Zero-point isotope shift between ²⁰⁰Hg¹²⁷I and ²⁰²Hg¹²⁷I

The ²Σ⁺ state of ²⁰⁰Hg¹²⁷I, not rotating and with electron spin ignored, is modelled in cm⁻¹ on the whole line by

H = −0.7035293 d²/dx² + V, V = 4210y² + 150y³ − 90y⁴ − 80y⁵, y = 1 − e⁻ˣ < 1.

Here x = 1.8(r − 2.832) for a bond length r in Å, and the reduced mass 77.63532 u gives the kinetic coefficient K = 0.7035293. V was fitted to B3LYP/def2-TZVPP energies from 2.62 to 3.20 Å (rms error 0.1 cm⁻¹ about its unrounded minimum) and made to keep a single well outside that range; the rounded numbers define H.

For ²⁰²Hg¹²⁷I (reduced mass 77.93529 u) V is the same and K = 0.7008214. With E(K) the lowest eigenvalue, bound Δ = E(0.7035293) − E(0.7008214), and the rms spread of r in ²⁰⁰Hg¹²⁷I. All claims are about this model, not about experiment.

Bounds, including derived ones and any figure marked "at least", are rounded outwards (lower ones down, upper ones up). Percentages of Δ come from the printed bounds, and ⟨V⟩ is the printed upper bound less the kinetic energy.

Sturm's theorem gives V ≥ 4041(y + 0.0005)² − 0.025, a Morse curve, so at each K used below

E(K) ≥ 1.0005√(4041K) − K/4 − 0.025.

This is 53.14 for ²⁰⁰Hg¹²⁷I and 53.04 for ²⁰²Hg¹²⁷I. The state exp(−px − be⁻ˣ) has kinetic energy Kp/2. For ²⁰⁰Hg¹²⁷I, p = 76.83 and b = 77.3 give 27.026078 and ⟨V⟩ ≈ 27.215656, so E ≤ 54.241734, with energy variance 0.03749. For ²⁰²Hg¹²⁷I, p = 77.03 and b = 77.5 give 26.992136 and ⟨V⟩ ≈ 27.145462, so E ≤ 54.137598, with energy variance 0.03993. From V ≥ 4040(y + 0.001)² − 1, the next levels are at least 157.5 and 157.2. Temple's inequality subtracts 0.03749/103.26 and 0.03993/103.06, leaving the lower bounds 54.241370 and 54.137210.

Subtracting gives −1.0 ≤ Δ ≤ 1.3 with the Morse bound, which does not even fix the sign. But H is linear in K, so E(K) is concave, and the slope Δ/0.0027079 lies between those of chords reaching a distance h further out on either side, to fictitious masses. Errors in E are then multiplied by 0.0027079/h, while curvature costs more as h grows. With h = 0.4, the Morse formula gives E(1.1035293) ≥ 66.51 and E(0.3008214) ≥ 34.78, so

(66.51 − 54.241734)/0.4 ≤ Δ/0.0027079 ≤ (54.137598 − 34.78)/0.4, or 0.083 ≤ Δ ≤ 0.132.

The table repeats this with three grades of bound on E, each also calculated at the fictitious masses. The last multiplies the trial state by a sextic in y (6 ms per mass), which gives [54.2416155, 54.2416156] and [54.1374746, 54.1374747] for the two real ones.

Δ from | Morse | Temple | Temple, 7 functions
subtraction | [−1.0, 1.3] | [0.10377, 0.10453] | [0.1041408, 0.1041410]
h = 0.4 | [0.083, 0.132] | [0.092, 0.127] | [0.092, 0.127]
h = 0.1 | [0.068, 0.136] | [0.1005, 0.1083] | [0.1005, 0.1083]
h = 0.03 | [0.00, 0.21] | [0.1029, 0.1055] | [0.1029, 0.1054]
h = 0.007 | [−0.33, 0.53] | [0.1036, 0.1047] | [0.10378, 0.10451]
h = 0.001 | [−2.9, 3.1] | [0.1029, 0.1053] | [0.10400, 0.10428]

With the Morse bound, chords at h = 0.4 narrow the width from 2210% of Δ to 47%. With Temple's, subtraction (0.73% of Δ) beats the best chords (1.1%, at h = 0.007). With 7 functions, subtraction (0.00019% of Δ) beats the best chords (0.27%, at h = 0.001). The table's best ends give 0.1041408 ≤ Δ ≤ 0.1041410 cm⁻¹. The harmonic rule √4210·(√0.7035293 − √0.7008214) = 0.1048386 is too high by at least 0.00069; less the Morse term 0.0027079/4 it is 0.1041616, too high by at least 2.0×10⁻⁵.

The slope dE/dK is ⟨−d²/dx²⟩. Chords to K = 0.7035293 ± 0.0007, with 11 functions, put it between 38.4112 and 38.4306, so Heisenberg's inequality gives Var x ≥ 1/(4·38.4306). In the other direction, the sum rule Σₙ(Eₙ − E₀)|x₀ₙ|² = 0.7035293 gives Var x ≤ 0.7035293/(E₁ − E₀). From V ≥ 4050(y + 0.002)² − 1, E₂ ≥ 262, and Lehmann's method with 10 functions proves E₁ − E₀ ≥ 107.464. Dividing by the scale 1.8 Å⁻¹, the rms spread of r in ²⁰⁰Hg¹²⁷I lies in [4.480, 4.496] pm. A grid solution has 4.488 pm, with 0.61% of the sum rule beyond n = 1 (both uncertified). The harmonic value 4.4665 pm is too low by at least 0.013 pm.

Gaps and ratios use the printed bounds unless stated. Intermediate decimals and uncertified values are each rounded from full precision.